Choosing moments to bound the energy of hexacene in the Hubbard model

The molecule is C₂₆H₁₆, with the SMILES c1ccc2cc3cc4cc5cc6ccccc6cc5cc4cc3cc2c1. Its 26 carbons, numbered in that order, have one π orbital each, and the 31 bonds are 1–2–…–26, 1–26, 4–25, 6–23, 8–21, 10–19 and 12–17. The Hamiltonian is H = −t Σ hᵢⱼ + U Σ nᵢ↑nᵢ↓, where hᵢⱼ = Σσ (c†ᵢσ cⱼσ + h.c.) hops along a bond. Here t = 1 and U = 8, so energies are in units of t.

E₀ is the lowest energy of this finite lattice model with 26 π electrons. Which of nine families of constraints raise a lower bound on it most?

Bounds are rounded outwards (lower ones down, upper ones up), and in the table of candidates, shares between 1.5% and 2% are rounded down. Unless stated otherwise, gaps and percentages come from the printed numbers.

The Hückel levels are ±2.513, ±2.370, ±2.142, ±1.843, ±1.513, ±1.502, ±1.370, ±1.169, ±1.142, ±1, ±0.843, ±0.502 and ±0.169, so 26 free electrons close a shell below a gap of 0.338, at a total of −36.16. With the interaction, the best determinant found, which breaks spin symmetry with |n↑ − n↓| up to 0.94, gives E₀ ≤ −7.576, and a matrix-product state of bond dimension 200 gives E₀ ≤ −9.654. Their difference, 2.078, serves as the correlation energy.

A ground state makes the matrix ⟨A†B⟩ positive semidefinite for A, B in any list of operators, and has ⟨A†(Σnᵢ − 26)⟩ = 0, so the least ⟨H⟩ under these conditions is a lower bound. The first list has 1, cᵢσ, nᵢ, nᵢ↑nᵢ↓, cᵢ↑cᵢ↓, the spins Sᵢ and their adjoints. Averaging over spin rotations, particle–hole conjugation and the four permutations of the atoms that preserve H leaves 420 unknown moments, and the bound is −36.156, which up to rounding is no better than dropping the interaction. No state has the optimal moments found. They make atom 8 empty, single and double with probabilities p₀ = 0.000, p₁ = 1.000 and p₂ = 0.000, for which Cauchy–Schwarz limits √(⟨h₇₈⟩² + ⟨h₈₉⟩² + ⟨h₈,₂₁⟩²) to √(8p₁)(√p₀ + √p₂) = 0.00, yet they have √(1.180² + 1.180² + 0.887²) = 1.89.

At atom 4 the equations of motion are
  [c₄↑, H] = −c₃↑ − c₅↑ − c₂₅↑ + 8n₄↓c₄↑,
  [n₄↓c₄↑, H] = 8n₄↓c₄↑ − (n₄↓c₃↑ − S⁻₄c₃↓ + c†₃↓c₄↑c₄↓) − (n₄↓c₅↑ − S⁻₄c₅↓ + c†₅↓c₄↑c₄↓) − (n₄↓c₂₅↑ − S⁻₄c₂₅↓ + c†₂₅↓c₄↑c₄↓).
They suggest some of these nine candidates, each taken together with adjoints, spin-rotated images and i ↔ j:
- Hubbard operators: nᵢ↓cᵢ↑ on the 26 atoms
- bond hops: c†ᵢσ cⱼσ′ on the 31 bonds
- spin-dressed electrons: Sᶻᵢcⱼ↑ + S⁻ᵢcⱼ↓ on the 31 bonds
- charge-dressed electrons: nᵢcⱼ↑ on the 31 bonds
- pair-dressed holes: c†ⱼ↓cᵢ↑cᵢ↓ on the 31 bonds
- assisted hops: Σσ (nᵢ,−σ − ½)c†ᵢσ cⱼσ on the 31 bonds
- distant spin dressings: Sᶻᵢcₖ↑ + S⁻ᵢcₖ↓ on the 46 pairs i, k two bonds apart
- two-site density matrices: ρ ⪰ 0 on the 31 bonds
- stationarity conditions: ⟨[H, A†B]⟩ = 0, true of any eigenstate, for A and B of the form cᵢ↑ or nᵢ↓cᵢ↑

Each round tries every candidate left. The table gives the share of the remaining gap that it closes, and the best is kept. A row ends when its family is kept, and too large means over 3500 moments. Nothing tried in round 4 reaches 2%, so we stop there. Figures for sets whose bounds aren't printed use unrounded values.

candidate | round 1 | round 2 | round 3 | round 4
Hubbard operators | 87%
bond hops | 82% | 0% | 11% | too large
spin-dressed electrons | 0% | 50%
charge-dressed electrons | 78% | 19% | 1.6% | too large
pair-dressed holes | 54% | 4% | 0.5% | too large
assisted hops | 53% | 0% | 0% | too large
distant spin dressings | 0% | 17% | 46%
two-site density matrices | 39% | 0% | 0% | 0%
stationarity conditions | 0% | 0% | 0.2% | 0.1%

round | added | moments | largest block | seconds for the kept set | E₀ ≥ | gap/correlation energy
1 | Hubbard operators | 547 | 14 | 0.3 | −12.983 | 160%
2 | spin-dressed electrons | 1154 | 30 | 2.0 | −11.305 | 79%
3 | distant spin dressings | 2895 | 53 | 17 | −10.547 | 43%

The spin-dressed electrons work together with the Hubbard operators: they raise the bound by under 0.001 in round 1, but by 1.678 in round 2. Once the Hubbard operators are in, the gain from bond hops falls from 21.630 to under 0.001. Leaving one family out of the final set multiplies its gap by 30 (Hubbard operators), 3.1 (spin-dressed electrons) and 1.85 (distant spin dressings).

Here are some uncertified moments of the optima found, beside the symmetry-averaged trial state's. Spin correlations are left out where the energy needn't fix them yet.

moment | round 1 | round 2 | round 3 | trial state
⟨n₁↑n₁↓⟩ | 0.042 | 0.041 | 0.041 | 0.038
⟨n₃↑n₃↓⟩ | 0.040 | 0.040 | 0.040 | 0.038
⟨n₄↑n₄↓⟩ | 0.055 | 0.053 | 0.053 | 0.050
⟨n₅↑n₅↓⟩ | 0.038 | 0.039 | 0.040 | 0.037
⟨n₆↑n₆↓⟩ | 0.055 | 0.053 | 0.053 | 0.050
⟨n₇↑n₇↓⟩ | 0.038 | 0.039 | 0.040 | 0.036
⟨n₈↑n₈↓⟩ | 0.055 | 0.053 | 0.053 | 0.050
⟨h₁₂⟩ | 0.767 | 0.693 | 0.635 | 0.581
⟨h₁,₂₆⟩ | 0.774 | 0.726 | 0.739 | 0.709
⟨h₃₄⟩ | 0.721 | 0.667 | 0.610 | 0.548
⟨h₄₅⟩ | 0.726 | 0.675 | 0.677 | 0.615
⟨h₄,₂₅⟩ | 0.676 | 0.574 | 0.545 | 0.541
⟨h₅₆⟩ | 0.725 | 0.675 | 0.651 | 0.589
⟨h₆₇⟩ | 0.725 | 0.672 | 0.660 | 0.599
⟨S₁·S₂⟩ | – | −0.475 | −0.365 | −0.348
⟨S₁·S₂₆⟩ | – | −0.508 | −0.478 | −0.481
⟨S₃·S₄⟩ | – | −0.446 | −0.331 | −0.306
⟨S₄·S₅⟩ | – | −0.454 | −0.401 | −0.377
⟨S₄·S₂₅⟩ | – | −0.343 | −0.240 | −0.288
⟨S₅·S₆⟩ | – | −0.454 | −0.370 | −0.350

With the multipliers checked in interval arithmetic, the families kept give −10.547 ≤ E₀ ≤ −9.654. For other values of U, here is the bracket with the first list and Hubbard operators, and the share of it that one more family closes. Families that would need 1800 moments or more in the original model are left out.

U | 1 | 2 | 4 | 16
E₀ ≤ | −30.076 | −24.870 | −17.109 | −5.011
E₀ ≥ | −30.522 | −26.162 | −19.927 | −7.331
bond hops | 0% | 0% | 0% | 0%
spin-dressed electrons | 45% | 51% | 50% | 54%
charge-dressed electrons | 15% | 17% | 18% | 16%
pair-dressed holes | 7% | 6% | 5% | 2%
distant spin dressings | 37% | 30% | 23% | 10%
two-site density matrices | 0% | 0% | 0% | 0%
stationarity conditions | 0% | 0% | 0% | 0%